A pentagon in the magnetic field B = 3

The vertices are (0, 0), (1, 0), (5, 1), (5, 2) and (2, 3). Bound the lowest eigenvalue λ₁ of the continuum (−i∇ − A)², with curl A = B and hard walls.

Bounds, including that on |A|, are rounded outwards (lower ones down, upper ones up). Percentages come from the printed bounds.

The flux is 3×8.5/2π = 4.06 quanta. Take A = B(0.1x − 0.7y + 0.9, 0.3x − 0.1y − 0.6).

corner | A/B | squared
(0, 0) | (0.9, −0.6) | 1.17
(1, 0) | (1, −0.3) | 1.09
(5, 1) | (0.7, 0.8) | 1.13
(5, 2) | (0, 0.7) | 0.49
(2, 3) | (−1, −0.3) | 1.09

So |A| ≤ 1.09B, and by the triangle inequality no √λₙ moves faster than 1.09 per unit of B. If the bound so carried for level n exceeds Ritz value n − 1, Lehmann–Goerisch restores tight lower bounds below n. Each step thus spends at least one level. At B = 0, where Lehmann–Goerisch starts the chain from Liu's bound on a higher level, 2.8937 ≤ λ₁ ≤ 2.8938. Each row carries one bound to the next field, checks it against the Ritz value below it, and encloses λ₁ there.

at the old B | new B | carried bound | Ritz | λ₁
λ₂₉ ≥ 52.84 | 0.02 | (√52.84 − 0.0218)² ≥ 52.52 | λ₂₈ ≤ 51.59 | 2.893 to 2.894
λ₂₇ ≥ 48.87 | 0.04 | (√48.87 − 0.0218)² ≥ 48.56 | λ₂₆ ≤ 47.12 | 2.893 to 2.894
λ₂₅ ≥ 45.81 | 0.06 | (√45.81 − 0.0218)² ≥ 45.51 | λ₂₄ ≤ 43.72 | 2.894 to 2.895
λ₂₃ ≥ 42.89 | 0.08 | (√42.89 − 0.0218)² ≥ 42.60 | λ₂₂ ≤ 41.08 | 2.894 to 2.895
λ₂₂ ≥ 40.65 | 0.1 | (√40.65 − 0.0218)² ≥ 40.37 | λ₂₁ ≤ 39.47 | 2.894 to 2.895
λ₂₀ ≥ 37.90 | 0.2 | (√37.90 − 0.109)² ≥ 36.56 | λ₁₉ ≤ 35.94 | 2.898 to 2.899
λ₁₉ ≥ 35.61 | 0.28 | (√35.61 − 0.0872)² ≥ 34.57 | λ₁₈ ≤ 34.02 | 2.902 to 2.903
λ₁₇ ≥ 33.22 | 0.46 | (√33.22 − 0.1962)² ≥ 30.99 | λ₁₆ ≤ 30.60 | 2.916 to 2.917
λ₁₆ ≥ 30.33 | 0.56 | (√30.33 − 0.109)² ≥ 29.14 | λ₁₅ ≤ 28.93 | 2.927 to 2.928
λ₁₅ ≥ 28.64 | 0.64 | (√28.64 − 0.0872)² ≥ 27.71 | λ₁₄ ≤ 27.48 | 2.938 to 2.939
λ₁₄ ≥ 27.28 | 0.7 | (√27.28 − 0.0654)² ≥ 26.60 | λ₁₃ ≤ 26.32 | 2.946 to 2.947
λ₁₃ ≥ 26.14 | 0.88 | (√26.14 − 0.1962)² ≥ 24.17 | λ₁₂ ≤ 23.98 | 2.977 to 2.978
λ₁₂ ≥ 23.86 | 1.02 | (√23.86 − 0.1526)² ≥ 22.39 | λ₁₁ ≤ 22.21 | 3.006 to 3.007
λ₁₁ ≥ 22.08 | 1.16 | (√22.08 − 0.1526)² ≥ 20.66 | λ₁₀ ≤ 20.54 | 3.039 to 3.040
λ₁₀ ≥ 20.45 | 1.32 | (√20.45 − 0.1744)² ≥ 18.90 | λ₉ ≤ 18.77 | 3.081 to 3.082
λ₉ ≥ 18.69 | 1.52 | (√18.69 − 0.218)² ≥ 16.85 | λ₈ ≤ 16.73 | 3.142 to 3.143
λ₈ ≥ 16.66 | 1.64 | (√16.66 − 0.1308)² ≥ 15.60 | λ₇ ≤ 15.47 | 3.182 to 3.183
λ₇ ≥ 15.44 | 1.92 | (√15.44 − 0.3052)² ≥ 13.13 | λ₆ ≤ 13.06 | 3.286 to 3.287
λ₆ ≥ 13.00 | 2.12 | (√13.00 − 0.218)² ≥ 11.47 | λ₅ ≤ 11.30 | 3.370 to 3.371
λ₅ ≥ 11.28 | 2.34 | (√11.28 − 0.2398)² ≥ 9.726 | λ₄ ≤ 9.666 | 3.471 to 3.472
λ₄ ≥ 9.643 | 2.7 | (√9.643 − 0.3924)² ≥ 7.359 | λ₃ ≤ 7.216 | 3.655 to 3.656
λ₃ ≥ 7.212 | 3 | (√7.212 − 0.327)² ≥ 5.562 | λ₂ ≤ 5.303 | 3.82584 to 3.82587

After 22 steps with 566 quintic functions (5.2 s), 3.82584 ≤ λ₁ ≤ 3.82587, a width of 0.0032% of the magnetic shift, which is about 3.82587 − 2.8937 = 0.93217. Also 5.302 ≤ λ₂ ≤ 5.303. The Landau bound λ₁ ≥ B reaches 78% of λ₁, and the diamagnetic bound, which is the field-free 2.8937, reaches 76%. Uncertified, the field-free state has the position covariance C ≈ [0.381, 0.045; 0.045, 0.177], so its shift B² det C/tr C ≈ 1.06 in the best linear gauge is 1.14 times the true one.